Ground state of 17 particles with the Riesz repulsion 1/r² on a cone

17 identical classical particles lie on the cone z = 0.5ρ, ρ ≤ 1 (ρ is the distance from the z axis). Each of the 136 pairs adds v = 1/r², with r the straight-line distance. Enclose the lowest energy E₀ over all configurations.

Bounds, including the cost of any other n, are rounded outwards (lower ones down, upper ones up) after allowing for numerical error, which can move even a round value. Gaps come from the printed bounds.

The tangent in r² at r = 1.46 gives v ≥ 0.93826 − 0.22009r² (rounded outwards). All points lie in a ball of squared radius 1, so Σ_pairs r² ≤ 289, and E₀ ≥ 63.9. A regular 17-gon at ρ = 1 has the distances 0.367, 0.722, 1.053, 1.347, 1.596, 1.79, 1.924, 1.991. Unrounded, they give v = 7.4044, 1.9158, 0.90210, 0.55082, 0.39257, 0.31199, 0.27024, 0.25215, so E₀ ≤ 204.1.

The best of 600 numerical descents (point group C4v), with its particles grouped by place on the meridian, and with distances and energies from the unrounded positions:
particles | ρ | z | azimuths φ (°) | nearest r | Σv within
1 | 0 | 0 | – | 0.576 | 0
4 | 0.515 | 0.258 | 45 135 225 315 | 0.575 | 9.408
12 | 1 | 0.5 | 0 30 60 90 120 150 180 210 240 270 300 330 | 0.51 | 71.561
Pairs between rows add 12.043 (1 with 2), 9.600 (1 with 3), 57.599 (2 with 3). The total, verified and rounded up, gives E₀ ≤ 160.211.

Let K(x, x′) = Σ_m K_m(s, s′) cos m(φ − φ′), s being the place on the meridian. If each K_m is a positive semidefinite form in a few functions of s, then Σ_ij K, with i = j included, is a sum of squares. Subtracting it and sharing the one-body terms among the pairs gives E₀ ≥ 136 min [v − 2K(x, x′) + W(x) + W(x′)] with W = −K(x, x)/16. With functions adapted to the trial configuration above, a semidefinite program picks K at sampled positions, and the minimum is then bounded rigorously on small cells that cover all positions. Its dual, the relaxed optimum, is a pair distribution that no configuration need have. The table gives its (uncertified) particle count and mean z in zones cut midway between the rows above. Gaps are relative to 17a|v′(a)| = 131, with a = 0.510 the median nearest distance.
functions for m = 0, 1, … | relaxed optimum | lower bound | gap | seconds
3 2 1 1 | 1 at ≈0, 0.01 at 0.25, 15.99 at 0.5 | 111.1 | 37% | 3.8
4 2 2 2 1 1 | 0.87 at 0.01, 1.05 at 0.19, 15.08 at 0.5 | 140.6 | 15% | 4.1
6 4 3 3 2 2 1 1 1 1 | 0.6 at ≈0, 3.68 at 0.24, 12.72 at 0.5 | 158.74 | 1.1% | 5.6
8 6 5 4 4 4 3 3 2 2 1 1 1 1 | 1 at ≈0, 3.7 at 0.25, 12.3 at 0.5 | 159.977 | 0.18% | 7.7
10 8 7 7 6 6 5 5 4 4 3 3 3 2 2 2 1 1 1 | 1 at ≈0, 3.7 at 0.25, 12.3 at 0.5 | 160.029 | 0.14% | 15

A harmonic costs nothing on a thin ring where its own sum vanishes. On the trial's largest row, the unrounded angles give Σ_ij cos m(φ − φ′) = 0, 0, 0, 0.05, 0, 0, 0, 0.18, 0, 0, 0, 143.16, 0, 0 for m = 1 to 14. Of the best kernel's gap of 0.182 (with shares from unrounded values), 42% is the trial's Σ_ij K, led by m = 0 (26%), m = 4 (11%) and m = 8 (4%). Passing from sampled positions to whole cells loses 18%, and the rest is pairs above the minimum.

The number n of particles with z < 0.375 is 5 in the trial and 4.7 in the best kernel's relaxed optimum. Once n is fixed, pairs with two, one or no particles there can have separate minima. For n = 5 a new kernel gives 10 × 1.209039 + 60 × 1.233656 + 66 × 1.121495 ≥ 160.128. One more kernel is made for n = 0 to 4 together and one for n = 6 to 17 together (38 s in all), and each n takes the best bound from any kernel, the earlier ones included:
n | E, at least
0 to 2 | 161.463
3 | 161.599
4 | 160.433
5 | 160.128
6 | 163.112
7 | 167.196
8 to 17 | 171.385
Every ground state thus has n = 5, and any other n costs at least 0.22 more. In all, 160.128 ≤ E₀ ≤ 160.211, a gap of 0.063% against the tangent's 74%.